Slicing a valley into transverse oscillators

(a) A particle in two dimensions has H = −∇² + V with V = x⁴/2 + x³/2 + (y − x²)² (ħ²/2m = 1). E₀ is its lowest energy. Bound E₀ from below by solving for y at fixed x, and from above by a trial state.
(b) As in (a), with V = 2x⁴ + x³/2 + (y − x²)².
(c) As in (a), with V = 3x⁴ + x³/2 + (y − x²)².

Bounds are rounded outwards (lower ones down, upper ones up). Gaps and percentages come from the rounded numbers as printed.

(a) At fixed x the y oscillator has energy at least 1. So E₀ is at least the lowest level of a particle on the line, for which now V = x⁴/2 + x³/2 + 1. For real W(x), integrating ‖ψ′ + Wψ‖² by parts gives H = A†A + U, with A = d/dx + W and U = V + W′ − W². As A†A ≥ 0, E₀ ≥ inf U, and a number lies under U if the difference can be written with no negative term.

With W = ax, U = x⁴/2 + x³/2 − a²x² + a + 1, and inf U is largest near a = 0.500. For W = x/2,
  W′ = 1/2 and W² = x²/4
  U = x⁴/2 + x³/2 − x²/4 + 3/2
  U − 5/4 = x⁴/2 + x³/2 − x²/4 + 1/4 = (x + 1)²[(1/4)(x − 1)² + x²/4] ≥ 0
so E₀ ≥ 5/4 = 1.25.

With W = bx + a, U = x⁴/2 + x³/2 − b²x² − 2abx − a² + b + 1, and inf U is largest near a = 0.223 and b = 0.717. For W = 2x/3 + 1/6,
  W′ = 2/3 and W² = 4x²/9 + 2x/9 + 1/36
  U = x⁴/2 + x³/2 − 4x²/9 − 2x/9 + 59/36
  U − 11/8 = x⁴/2 + x³/2 − 4x²/9 − 2x/9 + 19/72 = (1/2)(x² + x/2 − 2/3)² + (7/72)(x + 4/7)² + 5/504 ≥ 0
so E₀ ≥ 11/8 > 1.37.

Upper bound, in the plane. Under ψ², let x and y − κx² be independent Gaussians with variances α and β, and means x₀ and 0. The Gaussian has ⟨H⟩ = 1/(4α) + 1/(4β) + κ²(x₀² + α)/β + x₀⁴/2 + x₀³/2 + 3x₀²α + 3x₀α/2 + 3α²/2 + β + (1 − κ)²(x₀⁴ + 6x₀²α + 3α²), and α = 1/3, β = 1/2, κ = 1/3 and x₀ = −1/6 give E₀ ≤ 3/4 + 1/2 + 13/162 + 283/2592 + 1/2 + 505/2916 = 49283/23328 < 2.12.

So 1.37 ≤ E₀ ≤ 2.12, a gap of 36% of the zero-point energy (2.06). Numerically (uncertified) E₀ ≈ 2.008. On the same scale the lower bounds 1.25 and 1.37 miss it by 37% and 31%, and the upper by 5.4%. The problem on the line has its level near 1.747, so slicing causes 41% of the best lower bound's miss.

(b) At fixed x the y oscillator has energy at least 1. So E₀ is at least the lowest level of a particle on the line, for which now V = 2x⁴ + x³/2 + 1.

With W = ax, U = 2x⁴ + x³/2 − a²x² + a + 1, and inf U is largest near a = 1.13. For W = x,
  W′ = 1 and W² = x²
  U = 2x⁴ + x³/2 − x² + 2
  U − 7/4 = 2x⁴ + x³/2 − x² + 1/4 = 2(x² + x/8 − 1/3)² + (1/4)(x + 1/3)² + 5x²/96 ≥ 0
so E₀ ≥ 7/4 = 1.75.

Upper bound, in the plane. The Gaussian has ⟨H⟩ = 1/(4α) + 1/(4β) + κ²(x₀² + α)/β + 2x₀⁴ + x₀³/2 + 12x₀²α + 3x₀α/2 + 6α² + β + (1 − κ)²(x₀⁴ + 6x₀²α + 3α²), and α = 1/4, β = 1/2, κ = 1/4 and x₀ = 0 give E₀ ≤ 1 + 1/2 + 1/32 + 3/8 + 1/2 + 27/256 = 643/256 < 2.52.

So 1.75 ≤ E₀ ≤ 2.52, a gap of 32% of the zero-point energy (2.43). Numerically (uncertified) E₀ ≈ 2.431. On the same scale the lower bound misses it by 28%, and the upper by 3.7%. The problem on the line has its level near 2.322, so slicing causes 16% of the best lower bound's miss.

(c) At fixed x the y oscillator has energy at least 1. So E₀ is at least the lowest level of a particle on the line, for which now V = 3x⁴ + x³/2 + 1.

With W = ax, U = 3x⁴ + x³/2 − a²x² + a + 1, and inf U is largest near a = 1.34. For W = 3x/2,
  W′ = 3/2 and W² = 9x²/4
  U = 3x⁴ + x³/2 − 9x²/4 + 5/2
  U − 97/50 = 3x⁴ + x³/2 − 9x²/4 + 14/25 = 3(x² + x/12 − 2/5)² + (1/8)(x + 4/5)² + x²/240 ≥ 0
so E₀ ≥ 97/50 = 1.94.

Upper bound, in the plane. The Gaussian has ⟨H⟩ = 1/(4α) + 1/(4β) + κ²(x₀² + α)/β + 3x₀⁴ + x₀³/2 + 18x₀²α + 3x₀α/2 + 9α² + β + (1 − κ)²(x₀⁴ + 6x₀²α + 3α²), and α = 5/24, β = 1/2, κ = 1/4 and x₀ = −1/30 give E₀ ≤ 6/5 + 1/2 + 377/14400 + 415109/1080000 + 1/2 + 426379/5760000 < 2.69.

So 1.94 ≤ E₀ ≤ 2.69, a gap of 29% of the zero-point energy (2.61). Numerically (uncertified) E₀ ≈ 2.607. On the same scale the lower bound misses it by 26%, and the upper by 3.2%. The problem on the line has its level near 2.521, so slicing causes 13% of the best lower bound's miss.